Freezing one spin at a time: a lower bound for a 12-site piece of the triangular lattice in the Hubbard model

The sites, with one orbital each, lie on a triangular grid:

         1
   2   3   4   5
 6       7   8   9  10
                  11  12

The 18 nearest-neighbour bonds are 2–3–4–5, 7–8–9–10–11–12, 1–3, 1–4, 2–6, 3–7, 4–7, 4–8, 5–8, 5–9, 9–11 and 10–12. The Hamiltonian is H = −t Σ hᵢⱼ + U Σ nᵢ↑nᵢ↓, where hᵢⱼ = Σσ (c†ᵢσ cⱼσ + h.c.) hops along a bond. Here t = −1 and U = 6, so energies are in units of |t|.

We bound E₀, the lowest energy of this finite lattice model with 12 electrons, from below using only 12×12 matrices.

Bounds are rounded outwards (lower ones down, upper ones up), unless marked “about”. Gaps and percentages come from the printed numbers.

The one-electron levels are −2.134, −1.941, −1.517, −1.180, −1, −0.689, −0.315, 0.192, 0.903, 1.565, 2.604 and 3.511, so 12 free electrons close a shell below a gap of 0.374. Minimizing the one-body part and the interaction separately gives about −16.92. From above, the best determinant found, which breaks spin symmetry with |n↑ − n↓| up to 0.94, gives −4.523 and a Lanczos vector of spin 0 over 853,776 determinants gives E₀ ≤ −5.743, a correlation energy of 1.220.

Every multiplet has a state with six electrons of each spin. Write H = H↑ + H↓, where H↑ has the up spins' one-body terms and half of the interaction. The down electrons don't move in H↑ (a Falicov–Kimball model), so its minimum is found by freezing them on six sites, raising those by 3, and filling the lowest six levels. H↓ has the same minimum. There are 924 patterns, in 672 symmetry classes, and all were bounded in interval arithmetic in 0.03 s. These are the lowest eight and the highest two. A bond is cut if just one of its ends holds a frozen electron.

frozen on | equivalent patterns | bonds cut | moving electrons there | energy ≥
{1, 2, 5, 7, 9, 12} | 1 | 14 | 0.85 | −3.9900
{1, 5, 6, 7, 9, 12} | 1 | 13 | 0.85 | −3.8373
{1, 2, 5, 7, 10, 12} | 2 | 13 | 0.83 | −3.7907
{1, 2, 5, 6, 7, 10} | 2 | 12 | 0.84 | −3.7711
{1, 2, 5, 7, 10, 11} | 1 | 14 | 0.76 | −3.7509
{1, 2, 6, 7, 9, 12} | 1 | 12 | 0.84 | −3.7165
{1, 3, 6, 8, 9, 12} | 1 | 13 | 0.83 | −3.7087
{3, 5, 6, 7, 9, 12} | 1 | 13 | 0.84 | −3.7052
{1, 4, 5, 7, 8, 9} | 1 | 5 | 1.09 | −1.9955
{5, 7, 8, 9, 10, 11} | 1 | 6 | 0.95 | −1.9861

With {1, 2, 5, 7, 9, 12} frozen, the filled levels are −1.606, −1, −0.684, −0.410, −0.191 and −0.099, and the next is 2.332. No pattern cuts more than its 14 bonds. Before rounding, the filled levels add up to the table's first energy, so E₀ ≥ 2×(−3.9900) = −7.9800. That closes 80% of the distance from −16.92 to the upper bound and leaves 183% of the correlation energy.

Nothing yet makes the frozen and the moving electrons share one density, as the two spins do at Sᶻ = 0 in any multiplet. Adding Σ wᵢ(nᵢ↑ − nᵢ↓) to H↑ and subtracting it from H↓ leaves H unchanged, and keeps the halves mirror images. A moving electron now pays wᵢ and a frozen one −wᵢ. The table gives mean densities per spin and site for the pattern above, each rounded on its own, and tuned values of w, with w₁ = 0.

equivalent sites | frozen | moving | trial state | w
1 | 1 | 0.12 | 0.50 | 0
2 | 1 | 0.12 | 0.50 | −0.29
3 | 0 | 0.84 | 0.50 | 0.02
4 | 0 | 0.82 | 0.49 | 0.18
5 | 1 | 0.13 | 0.51 | 0.07
6 | 0 | 0.93 | 0.50 | −0.2
7 | 1 | 0.17 | 0.50 | 0.07
8 | 0 | 0.86 | 0.50 | 0.17
9 | 1 | 0.17 | 0.51 | −0.06
10, 11 | 0 | 0.85 | 0.49 | 0.05
12 | 1 | 0.13 | 0.51 | 0.01

lowest patterns now | bonds cut | filled levels' sum ≥ | Σw over the pattern | energy ≥
{3, 4, 5, 8, 10, 11} | 12 | −3.0812 | 0.54 | −3.6212
{1, 2, 5, 7, 10, 11} | 14 | −3.6707 | −0.05 | −3.6207
{1, 5, 6, 7, 10, 11} | 13 | −3.5772 | 0.04 | −3.6172
{3, 4, 5, 6, 8, 10} | 12 | −3.3245 | 0.29 | −3.6145
{3, 5, 6, 8, 10, 11} | 14 | −3.4528 | 0.16 | −3.6128
{1, 5, 6, 7, 8, 10} | 12 | −3.4513 | 0.16 | −3.6113

So E₀ ≥ 2×(−3.6212) = −7.2424, and the gap shrinks by 33%, to 123% of the correlation energy. For other U and electron numbers N the same steps give:

U | N | a lowest pattern at w = 0 | bonds cut | E₀ ≥ | with tuned w | E₀ ≤ (determinant)
−4 | 12 | {3, 4, 6, 8, 10, 11} | 14 | −33.992 | −33.225 | −31.309
0.5 | 12 | {1, 2, 6, 7, 9, 12} | 12 | −15.730 | −15.446 | −15.360
2 | 12 | {1, 2, 5, 7, 9, 12} | 14 | −12.814 | −11.912 | −10.777
4 | 12 | {1, 2, 5, 7, 9, 12} | 14 | −9.992 | −9.085 | −6.471
8 | 12 | {1, 2, 5, 7, 9, 12} | 14 | −6.529 | −5.959 | −3.446
16 | 12 | {1, 2, 5, 7, 9, 12} | 14 | −3.577 | −3.357 | −1.744
6 | 6 | {10, 11, 12} | 2 | −10.547 | −9.676 | −8.488
6 | 8 | {2, 6, 10, 12} | 4 | −12.005 | −10.937 | −8.818
6 | 10 | {1, 2, 5, 6, 12} | 8 | −11.584 | −10.362 | −7.455
6 | 14 | {1, 2, 3, 5, 7, 8, 10} | 11 | 0.636 | 0.867 | 3.668
6 | 16 | {2, 3, 4, 6, 8, 9, 10, 11} | 10 | 10.386 | 10.925 | 13.687
6 | 18 | {1, 3, 4, 5, 8, 9, 10, 11, 12} | 4 | 21.697 | 22.874 | 24.801